The lowest D level of four bosons on a centre of charge 14, from its neighbours in Z

Four identical spinless bosons of unit mass and charge −1 move around a fixed charge Z = 14. In the continuum and in atomic units, H = Σᵢ(pᵢ²/2 − 14/rᵢ) + Σᵢ<ⱼ 1/rᵢⱼ. The sector D has L = 2 and even parity, with multiplets at E₁ ≤ E₂ ≤ …. Separate calculations give lower bounds on E₁ for two other values of the attracting charge Z, and for each a trial state with kinetic energy at most T, ⟨Σ1/rᵢ⟩ at least A and repulsion at most B:
Z | E₁ ≥ | T | A | B
10 | −134.7768 | 134.7755 | 28.9028 | 19.4779
18 | −465.5547 | 465.5521 | 53.7913 | 37.1410
What do these prove about E₁ at Z = 14, with no new integrals?

Bounds are rounded outwards (lower ones down, upper ones up), with square roots rounded up and E₁/Z² down. Gaps come from the printed bounds.

E₁ is a minimum over states, so each row gives an upper bound T − 14A + B. Shrinking all lengths by s makes that s²T − s(14A − B), whose least value is −(14A − B)²/(4T).
From Z = 10: 14A − B = 385.1613, so E₁ ≤ −250.3858 as it stands, and E₁ ≤ −275.1784 at s ≈ 1.4289.
From Z = 18: 14A − B = 715.9372, so E₁ ≤ −250.3851 as it stands, and E₁ ≤ −275.2463 at s ≈ 0.7689.

Without repulsion the sector begins with 1s³3d at −304.8889, so E₁ ≥ −(14/9)Z² ≥ −304.8889. Gaps below are measured from −275.2463, relative to the 29.6426 between these two.

1. In lengths 1/Z, H/Z² has a unit attracting charge and a positive repulsion of strength 1/Z. So E₁/Z² can only rise as Z falls, and E₁ ≥ (7/9)² × (−465.5547) ≥ −281.6319, a gap of 22%.
2. A minimum of linear functions of Z is concave, and lies above its chords. As 14 = (1/2)·10 + (1/2)·18, E₁ ≥ (1/2)(−134.7768) + (1/2)(−465.5547) ≥ −300.1658, a gap of 84%. Even −(14/9)Z² alone would lose (14/9) × 4 × 4 = 24.9 to this chord, against the 24.9 lost here.
3. Likewise E₁/Z² is concave in 1/Z. As 1/14 = (5/14)/10 + (9/14)/18, E₁ ≥ 196[(5/14)(−1.3477680) + (9/14)(−1.4368973)] ≥ −275.3929, a gap of 0.49%.
4. By the dilation above, √(−E₁) is a maximum of the linear functions (ZA − B)/(2√T), so it's convex in Z. Then √(−E₁) ≤ (1/2) × 11.609342 + (1/2) × 21.576717, and E₁ ≥ −275.3287, a gap of 0.28%.
5. Its slope never exceeds the limit √(14/9), so Z = 10 alone gives √(−E₁) ≤ 11.609342 + 4 × 1.247220, and E₁ ≥ −275.5010, a gap of 0.86%.

Thus −275.3287 ≤ E₁ ≤ −275.2463, by step 4. Uncertified, an interpolation of separate variational energies at Z = 4, 6, 10 and 18 gives E₁ ≈ −275.2752, and step 4 with those energies as inputs gives −275.3266. So of the gap of 0.0824, about 0.0289 is in the borrowed trial state, 0.0514 in the chord and 0.0021 in the given lower bounds.